Extinction rate of a population with double branching, erosion and death by isolation

Each site of an infinite chain is empty (0) or holds a particle (1). Strings of adjacent sites change as follows:
1 → 0 at rate 1
010 → 111 at rate 1
10 → 00 and 01 → 00 at rate 0.5 each
010 → 000 at rate 1.5
Bound the gap α above the empty state: the supremum of the rates at which the mean particle number decays exponentially from every finite start.

Bounds are rounded outwards (lower ones down, upper ones up). Percentages come from the printed bounds.

Let [w] count the occurrences of a pattern w, with * for any site, and let a prime denote the expected rate of change. Empty sites can be eliminated, as in [10] = [1] − [11]. Then
[1]′ = −1.5[1] + 0.5[111]
[11]′ = 2[1] − 7[11] + 2[1*1] + [111] − [1*11] − [11*1] + 2[1111]
[1*1]′ = [1] − 2[11] − 7[1*1] + 5[111] + 2[1**1] + [1*11] + [11*1] − 3[1111] − [1**11] + [1*111] − [11**1] + [111*1]
[111]′ = [1] − 2[11] + 2[1*1] − 5[111] + [1111] − 2[11*11] + 2[11111]

Lower bounds. These equations need not close. It is enough to find a combination F, at least a multiple of the particle number, with F′ ≤ −γF in every finite configuration; then α ≥ γ.
- F = [1] has F′ = −1.5[1] + 0.5[111]. On the configurations 1, 11, 101, 111, 1001, 1011, 1101, 1111, −F′/F is 1.50, 1.50, 1.50, 1.33, 1.50, 1.50, 1.50, 1.25. In general −F′ − F = 0.5[01] + 0.5[011] ≥ 0, so α ≥ 1.
- F = 10[1] + [11] has F′ = −13[1] − 7[11] + 2[1*1] + 6[111] − [1*11] − [11*1] + 2[1111]. On the configurations 1, 11, 101, 111, 1001, 1011, 1101, 1111, −F′/F is 1.30, 1.57, 1.20, 1.41, 1.30, 1.45, 1.45, 1.33. In general −F′ − 1.09F = 0.01[1] + 0.09[01] + 10[011] + [0010] + [0100] ≥ 0, so α ≥ 1.09.
- F = 12[1] − 2[11] + [1*1] + 3[111] = 11[1] + [010] + [101] + 3[111] has F′ = −18[1] + 6[11] − 5[1*1] − 6[111] + 2[1**1] + 3[1*11] + 3[11*1] − 4[1111] − [1**11] + [1*111] − [11**1] − 6[11*11] + [111*1] + 6[11111]. On the configurations 1, 11, 101, 111, 1001, 1011, 1101, 1111, −F′/F is 1.50, 1.36, 1.64, 1.47, 1.42, 1.37, 1.37, 1.44. In general −F′ − 1.33F = 0.12[11] + 0.04[001] + 0.26[111] + 0.29[0011] + 4[0111] + 0.29[1100] + [00010] + [01000] + 5.71[01010] + 2.29[11011] ≥ 0, so α ≥ 1.33.

Upper bounds. Ending the process once its particles span more than 3 sites only speeds the decay. The shapes 1, 11, 101, 111 then have the generator G = [[−4.5,0,0,1], [3,−3,0,0], [7,0,−9,0], [0,3,1,−4]]. The vector f = (15, 31, 14, 44) has −Gf = (23.5, 48, 21, 69) ≤ 1.57f, so α ≤ 1.57. Widths 2, 4, 6, 9, 12 with f optimized give 3.00, 1.460, 1.44129, 1.44054, 1.44053 (the last in 4 s).

An F with F′ ≥ −γF likewise gives α ≤ γ. Linear programs over the patterns up to each length, verified in integers, give:
length | α ≥ | α ≤ | seconds
1 | 1.00 | 1.500 | 0.2
2 | 1.09 | 1.500 | 0.2
3 | 1.350 | 1.4470 | 0.2
4 | 1.416 | 1.4422 | 0.2
5 | 1.4371 | 1.44063 | 0.4
6 | 1.43997 | 1.44055 | 0.7
8 | 1.44050 | 1.44054 | 25

So 1.44050 ≤ α ≤ 1.44053, a width of 0.0021% of the upper bound. Counts of single sites reach 69% of the upper bound.